Confining the equilibrium size of ¹Σ⁺ in two electrons on charges 1, 3/2 and 3/4 (line)

Two electrons move in the continuum around fixed point charges: X(1), X(2) and X(3) lie on a line in that order, with spacing R. In atomic units Ĥ = h₁ + h₂ + 1/r₁₂ + C/R, with h = −∇²/2 − 1/r_X(1) − (3/2)/r_X(2) − (3/4)/r_X(3). Here C/R is the centres' exact repulsion, so C is (9/8)/1 + (3/2)/1 + (3/4)/2 = 3. The point group is C∞v, of whose rotations about the z axis only multiples of 45° are used to sort the states. E(R) is the lowest level in ¹Σ⁺ (totally symmetric). Where is its minimum, with the shape held fixed?

Bounds are rounded outwards (lower ones down, upper ones up), and each chord's constant term comes from its rounded slope. Gaps and percentages come from the printed numbers, and the gaps are rounded up.

At each size, h is replaced by certified lower bounds on its levels, and 1/r₁₂ by the smaller (Q r₁₂ Q)⁻¹ on a set Q of orbital pairs. That is Bazley's lower bound on E, and it also gives a ρ below the next level. A normalized ψ of K correlated Gaussians gives the upper bound λ, with residual r = (Ĥ − λ)ψ. For a shift c that makes Ĥ + c positive, (Ĥ − E)(Ĥ − ρ)/(Ĥ + c) ≥ 0. This weighted form of Temple's inequality puts E within the gap μ(ρ + c)/(ρ − λ) of λ, for a certified μ ≥ ⟨r|(Ĥ + c)⁻¹|r⟩, rounded up far enough to cover the rounding of λ. An uncertified scan with a small basis locates the well and guides the choice of sizes. At R = 1.71, where ρ = −1.174 and c = 6.046:

K | λ | weighted gap
8 | −1.731 | 0.0382·4.872/0.557 ≤ 0.335
16 | −1.7463 | 0.00951·4.872/0.5723 ≤ 0.0810
32 | −1.7499 | 0.00195·4.872/0.5759 ≤ 0.0165
64 | −1.75065 | 0.000235·4.872/0.57665 ≤ 0.00199
128 | −1.750741 | 2.07×10⁻⁵·4.872/0.576741 ≤ 0.000175
256 | −1.7507480 | 2.25×10⁻⁶·4.872/0.5767480 ≤ 0.0000191

The well's lowest upper bound is U = −1.7507480, at R = 1.71. Other sizes, each with its own c, can do with fewer Gaussians where they lie well above that:

R | Bazley | ρ | K | λ | weighted gap | best lower bound L | seconds
0.6 | −0.7123 | 0.848 | 8 | −0.640 | 0.0417·7.248/1.488 ≤ 0.204 | −0.7123 | 6.6
1.2 | −1.7151 | −0.827 | 64 | −1.67634 | 0.000230·5.273/0.84934 ≤ 0.00143 | −1.67777 | 8.4
1.5 | −1.7773 | −1.071 | 128 | −1.742374 | 2.00×10⁻⁵·5.129/0.671374 ≤ 0.000153 | −1.742527 | 14
1.63 | −1.7834 | −1.139 | 256 | −1.7497308 | 1.90×10⁻⁶·5.021/0.6107308 ≤ 0.0000157 | −1.7497465 | 36
1.677 | −1.7842 | −1.161 | 256 | −1.7505923 | 2.24×10⁻⁶·4.851/0.5895923 ≤ 0.0000185 | −1.7506108 | 34
1.694 | −1.7857 | −1.170 | 256 | −1.7507155 | 2.34×10⁻⁶·4.86/0.5807155 ≤ 0.0000196 | −1.7507351 | 31
1.71 | −1.7841 | −1.174 | 256 | −1.7507480 | 2.25×10⁻⁶·4.872/0.5767480 ≤ 0.0000191 | −1.7507671 | 35
1.724 | −1.7840 | −1.180 | 256 | −1.7507133 | 2.04×10⁻⁶·4.88/0.5707133 ≤ 0.0000175 | −1.7507308 | 42
1.743 | −1.7840 | −1.188 | 256 | −1.7505769 | 2.00×10⁻⁶·4.891/0.5625769 ≤ 0.0000174 | −1.7505943 | 38
1.8 | −1.7825 | −1.209 | 256 | −1.7496100 | 1.97×10⁻⁶·4.925/0.5406100 ≤ 0.0000180 | −1.7496280 | 40
1.95 | −1.7767 | −1.257 | 128 | −1.743945 | 2.06×10⁻⁵·4.805/0.486945 ≤ 0.000204 | −1.744149 | 13
2.35 | −1.7506 | −1.349 | 64 | −1.71765 | 0.000226·4.775/0.36865 ≤ 0.00293 | −1.72058 | 8.5
3.3 | −1.6872 | −1.468 | 64 | −1.65146 | 0.000211·4.823/0.18346 ≤ 0.00555 | −1.65701 | 9.2
5.5 | −1.6093 | −1.557 | 128 | −1.57349 | 9.29×10⁻⁶·5.098/0.01649 ≤ 0.00288 | −1.57637 | 17
9.5 | −1.5892 | −1.569 | 8 | −1.5804 | 0.00983·5.316/0.0114 ≤ 4.5839 | −1.5892 | 6.3

Scaling lengths by R turns R²Ĥ into a kinetic energy plus R times a fixed potential, so R²E is concave and lies above its chords. Between sizes a and b, R²(E − U) is therefore at least its own chord less |U|(R − a)(b − R). Give each size with L > U the reach w = R√((L − U)/|U|), rounded down. By Cauchy–Schwarz, E stays above U between two sizes whose reaches add up to more than the step between them:

R | L − U | w | w + next w, against the step
0.6 | 1.0384480 | 0.462 | 0.706 > 0.6
1.2 | 0.0729780 | 0.244 | 0.346 > 0.3
1.5 | 0.0082210 | 0.102 | 0.1409 > 0.13
1.63 | 0.0010015 | 0.0389 | 0.0537 > 0.047
1.677 | 0.0001372 | 0.0148 | 0.01939 > 0.017
1.694 | 0.0000129 | 0.00459 | —
1.71 | −0.0000191 | no reach | —
1.724 | 0.0000172 | 0.0054 | 0.0217 > 0.019
1.743 | 0.0001537 | 0.0163 | 0.0618 > 0.057
1.8 | 0.0011200 | 0.0455 | 0.1645 > 0.15
1.95 | 0.0065990 | 0.119 | 0.427 > 0.4
2.35 | 0.0301680 | 0.308 | 1.071 > 0.95
3.3 | 0.0937380 | 0.763 | 2.493 > 2.2
5.5 | 0.1743780 | 1.73 | 4.61 > 4
9.5 | 0.1615480 | 2.88 | —

For small R, uniting the centres and dropping the electrons' repulsion (1s², charge 13/4) gives E ≥ −10.5625 + 3/R, which is at least −0.57 up to R = 0.3. Its reach there is 0.246, and 0.708 > 0.3 joins it to R = 0.6. Over R ≤ 9.5, then, E is lowest between R = 1.694 and 1.724 (±0.88%), which proves a local minimum. The chords there, rounded down to R²E ≥ 5.0813312 − 5.9653505R and 5.1481534 − 6.0044278R, keep E above −1.750792 and −1.750781, so that minimum is in [−1.750792, −1.7507480]. E is at least −1.57637 at R = 5.5 and down to −1.5804 or less at 9.5, so a barrier separates the well from the latter size. Scaling a trial function of kinetic energy T from its own size a gives E(R) ≤ T(a/R)² + (λ − T)(a/R). That is weakest between R = 5.5 and 9.5, where T = 1.4964 and 1.6194, and keeps E below −1.44 all the way. So the barrier is between 0.1743780 and 0.310792 high. The minimum is between 0.1257480 and 0.125792 below separated centres with one 1s electron on a charge 3/2 and one 1s electron on a charge 1 (−9/8 − 1/2 = −1.625), a depth known to ±0.017%. Other ways of breaking up, or of changing shape, may lie lower. Bazley's bounds alone first exceed U at R = 1.2 and 2.35, going outwards.